The 3pσ level of an electron and the charges 3 and −2 at R = 15 bohr

An electron in ℝ³ has H = −½Δ − 3/r_A + 2/r_B in atomic units, with A and B fixed 15 apart. In ξ = (r_A+r_B)/15 and η = (r_B−r_A)/15, 3pσ has axial angular momentum m = 0, one node in ξ and one node in η. We enclose the 3pσ eigenvalue E.

Bounds are rounded outwards (lower ones down, upper ones up). Gaps and percentages come from the printed numbers, unless stated otherwise.

At R = 0 the level is the 3p state of charge 1, at −1/18. At large R, 3pσ becomes A's n = 3 parabolic state with n₁ = 1, n₂ = 1, at −1/2. The multipole series −1/2 + 2/R − 8/R³ estimates −0.36904, without proof.

With E = −(2/225)p², 2r_Ar_B(H−E) splits into
X = −∂(ξ²−1)∂ + p²(ξ²−1) − 15ξ on ξ > 1 and Y = −∂(1−η²)∂ + p²(1−η²) − 75η on |η| < 1.
Let α be X's second eigenvalue, and β Y's second. Both grow with p, and they cancel at the p of 3pσ. So any p and λ with α ≥ λ ≥ −β prove E ≥ −(2/225)p², and the reverse inequalities prove the reverse.

For a lower bound take p = 6.48 and λ = 25.2, and put ν = 15/2p = 125/108 and x = 12.96(ξ−1). Expand in Laguerre functions, f = e^(−x/2) Σ cₖLₖ(x). X is the diagonal 25.92(k+1/2) − ν(ν−1) − 15, plus D†D with D = x d/dx + x/2 − 17/108. D†D is a sum of squares that link neighbouring k. Dropping the squares that reach k ≥ 3 can only lower X − 25.2. It leaves a diagonal tail ≥ 50.3 and this form, exact in the proof and rounded here:
−27.42c₀² − 1.502c₁² + 24.42c₂² + (0.1574c₀ + c₁)² + (−0.8426c₁ + 2c₂)².
Gaussian elimination, here and below on the exact form, gives the pivots −27.4 (c₀), 0.209 (c₁), 14.8 (c₂). Each negative one counts an eigenvalue under λ, and with one negative pivot, α ≥ 25.2.

On series Σ (2l+1)uₗPₗ(η) of Legendre polynomials, Y + 25.2 has the form Σ [(2l+1)(l²+l−49.8)uₗ² + 75(l+1)(uₗ−uₗ₊₁)² + 41.9904(l+1)(l+2)(uₗ−uₗ₊₂)²/(2l+3)]. Dropping the squares that reach l ≥ 11 leaves a tail ≥ 82.2 and this symmetric 11×11 band matrix:
l | diagonal | to l+1 | to l+2 | pivot
0 | 53.19 | −75 | −27.99 | 53.2
1 | 132.0 | −150 | −50.39 | 26.2
2 | 256.0 | −225 | −71.98 | −1127
3 | 404.1 | −300 | −93.31 | 615
4 | 593.3 | −375 | −114.5 | 486
5 | 836.2 | −450 | −135.7 | 468
6 | 1145 | −525 | −156.8 | 477
7 | 1532 | −600 | −177.8 | 511
8 | 2008 | −675 | −198.9 | 626
9 | 2367 | −750 | – | 827
10 | 2213 | – | – | 803
With one negative pivot, β ≥ −25.2 and E ≥ −(2/225)(6.48)² ≥ −0.3733.

For an upper bound keep every square, but set the coefficients with k ≥ 3 or l ≥ 11 to zero, which can only raise α and β. At p = 6.43, λ = 25.1 and ν = 750/643, X − 25.1 gives
−27.43c₀² − 1.714c₁² + 24.01c₂² + (0.1664c₀ + c₁)² + (−0.8336c₁ + 2c₂)² + (−1.834c₂)²,
with pivots −27.4 (c₀), −0.0182 (c₁), 184 (c₂), so α < 25.1. Y + 25.1 gives Σ [(2l+1)(l²+l−49.9)uₗ² + 75(l+1)(uₗ−uₗ₊₁)² + 41.3449(l+1)(l+2)(uₗ−uₗ₊₂)²/(2l+3)]:
l | diagonal | to l+1 | to l+2 | pivot
0 | 52.66 | −75 | −27.56 | 52.7
1 | 130.9 | −150 | −49.61 | 24.1
2 | 253.9 | −225 | −70.88 | −1246
3 | 401.2 | −300 | −91.88 | 602
4 | 589.5 | −375 | −112.8 | 477
5 | 831.6 | −450 | −133.6 | 456
6 | 1139 | −525 | −154.4 | 453
7 | 1525 | −600 | −175.1 | 448
8 | 2001 | −675 | −195.8 | 397
9 | 2579 | −750 | – | −9.80
10 | 3270 | – | – | 160844
With 2 negative pivots, β < −25.1 and E < −0.3675.

Keeping N Laguerre and L Legendre terms, and tuning p, gives these bounds on E. The spreads are the distances between the two bounds on α, and on β, at the true p.
N | L | α spread | β spread | lower | upper | gap/(−E) | time
0 | 0 | – | – | −1.91 | none | – | 4 ms
3 | 3 | 0.01 | 102 | −1.39 | −0.04 | 365% | 7 ms
3 | 5 | 0.01 | 41 | −0.817 | −0.219 | 162% | 6 ms
3 | 7 | 0.01 | 11 | −0.459 | −0.328 | 35% | 9 ms
3 | 9 | 0.01 | 2 | −0.391 | −0.365 | 7.0% | 8 ms
3 | 11 | 0.01 | 0.1 | −0.3708 | −0.3695 | 0.35% | 8 ms
3 | 13 | 0.01 | 0.002 | −0.36986 | −0.36972 | 0.038% | 8 ms
4 | 15 | 0.0002 | 2×10⁻⁵ | −0.3697403 | −0.3697381 | 0.00060% | 8 ms
5 | 17 | 4×10⁻⁶ | 1×10⁻⁷ | −0.369738438 | −0.369738393 | 1.2×10⁻⁵% | 9 ms
The first row, with no squares, solves 6p + 7.5/p − 56.25/p² = 88. With long cuts but one whole group of squares omitted, the bound is −1.09 without 75(1−η) (195% too low), −0.681 without p²(1−η²) (84% too low) and −0.388 without D†D (4.9% too low). The estimate −0.36904 was 0.19% too high.

Uncertified, the eigenfunctions of X and Y for 3pσ have ⟨ξ⟩ = 1.215, ⟨ξ²⟩ = 1.505, ⟨η⟩ = 0.818 and ⟨η²⟩ = 0.686. So ⟨1/r_A⟩ = (2/15)(1.215 + 0.818)/(1.505 − 0.686) = 0.331, ⟨1/r_B⟩ = (2/15)(1.215 − 0.818)/(1.505 − 0.686) = 0.0646. Their unrounded values give ⟨−½Δ⟩ = 0.493 and, by the virial theorem, dE/dR = −0.0082.

Changing B's charge at R = 15, cuts that reach a gap of 0.01% before rounding give:
Z_B | p | N | L | E
0 | 7.5 | 3 | 13 | [−0.50003, −0.49999]
−0.5 | 7.3 | 3 | 13 | [−0.46732, −0.46728]
−1 | 7.0 | 3 | 13 | [−0.43471, −0.43467]
−1.5 | 6.7 | 3 | 13 | [−0.40219, −0.40215]
−2 | 6.4 | 4 | 13 | [−0.36976, −0.36973]